Eight impenetrable particles of unequal masses

Point particles of masses 1, 1, 2, 3, 4, 3, 3 and 3 keep that order in a hard box of length 1. H = −Σ(1/mᵢ)∂ᵢ², and ψ vanishes at every contact, so this is a billiard in an 8-simplex. Bound its ground energy E, in units of π².

Bounds are rounded outwards (lower ones down, upper ones up). Percentages come from the printed bounds.

Equal masses m are free fermions with E = 204/m, and adding mass lowers E, so 51 ≤ E ≤ 204.

Let s₀, …, s₈ be the gaps. Their product φ is positive, and its local energy Hφ/φ, whose minimum is a lower bound (Barta), is 2/(s₀s₁) + 2/(s₁s₂) + 1/(s₂s₃) + 2/(3s₃s₄) + 1/(2s₄s₅) + 2/(3s₅s₆) + 2/(3s₆s₇) + 2/(3s₇s₈). Apply AM–GM with the weights (8, 6, 5, 4, 4, 4, 4, 6)/41. The resulting monomial is least at s = (8, 14, 11, 9, 8, 8, 8, 10, 6)/82, so π²E ≥ 8×41³/(6¹²·8⁴⁰·9⁹·10¹⁵·11¹¹·12¹²·14¹⁴·16⁴·18⁶)^(1/41), or E ≥ 59.59.

Dropping the kinetic energy of every (k + 1)-th particle turns it into a wall that may stand anywhere. A block between walls costs e/length², and by Hölder the blocks together cost at least (Σ∛e)³. Unequal blocks are triangles and tetrahedra, certified by finite elements. Their e and all cube roots are rounded down.

k | frozen particles | blocks' masses and e | cost
1 | 1, 3, 5, 7 | (1) 1; (3) 1/3; (3) 1/3; (3) 1/3 | (1 + 0.693 + 0.693 + 0.693)³ ≥ 29.18
1 | 2, 4, 6, 8 | (1) 1; (2) 1/2; (4) 1/4; (3) 1/3 | (1 + 0.793 + 0.629 + 0.693)³ ≥ 30.22
2 | 1, 4, 7 | (1, 2) 3.643; (4, 3) 1.450; (3) 1/3 | (1.538 + 1.131 + 0.693)³ ≥ 38.00
2 | 2, 5, 8 | (1) 1; (2, 3) 2.062; (3, 3) 5/3 | (1 + 1.272 + 1.185)³ ≥ 41.31
2 | 3, 6 | (1, 1) 5; (3, 4) 1.450; (3, 3) 5/3 | (1.709 + 1.131 + 1.185)³ ≥ 65.20
3 | 1, 5 | (1, 2, 3) 8.116; (3, 3, 3) 14/3 | (2.009 + 1.671)³ ≥ 49.83
3 | 2, 6 | (1) 1; (2, 3, 4) 4.953; (3, 3) 5/3 | (1 + 1.704 + 1.185)³ ≥ 58.81
3 | 3, 7 | (1, 1) 5; (3, 4, 3) 4.304; (3) 1/3 | (1.709 + 1.626 + 0.693)³ ≥ 65.35
3 | 4, 8 | (1, 1, 2) 11.25; (4, 3, 3) 4.237 | (2.240 + 1.618)³ ≥ 57.42

Each particle moves in k of its k + 1 rows, so E ≥ 29.18 + 30.22 ≥ 59.40, E ≥ (38.00 + 41.31 + 65.20)/2 ≥ 72.25 and E ≥ (49.83 + 58.81 + 65.35 + 57.42)/3 ≥ 77.13. From above, try Πsᵃ, with a power a for each gap.

gap | adjacent Σ1/m | a | Σ(1/m)/(2a − 1) | mean s
s₀ | 1 | 3/2 | 1/2 | 4/34.5 = 0.116
s₁ | 1 + 1 = 2 | 2 | 2/3 | 5/34.5 = 0.145
s₂ | 1 + 1/2 = 3/2 | 7/4 | 3/5 | 4.5/34.5 = 0.130
s₃ | 1/2 + 1/3 = 5/6 | 3/2 | 5/12 | 4/34.5 = 0.116
s₄ | 1/3 + 1/4 = 7/12 | 5/4 | 7/18 | 3.5/34.5 = 0.101
s₅ | 1/4 + 1/3 = 7/12 | 5/4 | 7/18 | 3.5/34.5 = 0.101
s₆ | 1/3 + 1/3 = 2/3 | 5/4 | 4/9 | 3.5/34.5 = 0.101
s₇ | 1/3 + 1/3 = 2/3 | 5/4 | 4/9 | 3.5/34.5 = 0.101
s₈ | 1/3 | 1 | 1/3 | 3/34.5 = 0.087

With Σ(2a + 1) = 34.5 and the fourth column's sum, Dirichlet's integral gives π²E ≤ 33.5×32.5×(251/60)/4. A polynomial factor improves on it:

degree | terms | E ≤ | excess over 77.13 | time
0 | 1 | 115.4 | 50% | 4 ms
1 | 9 | 115.0 | 49% | 4 ms
2 | 45 | 105.5 | 37% | 6 ms
3 | 165 | 103.5 | 34% | 30 ms

So 77.13 ≤ E ≤ 103.5, where the lower bound is that of k = 3. The last trial state has the mean gaps (0.118, 0.151, 0.136, 0.112, 0.099, 0.098, 0.102, 0.102, 0.082).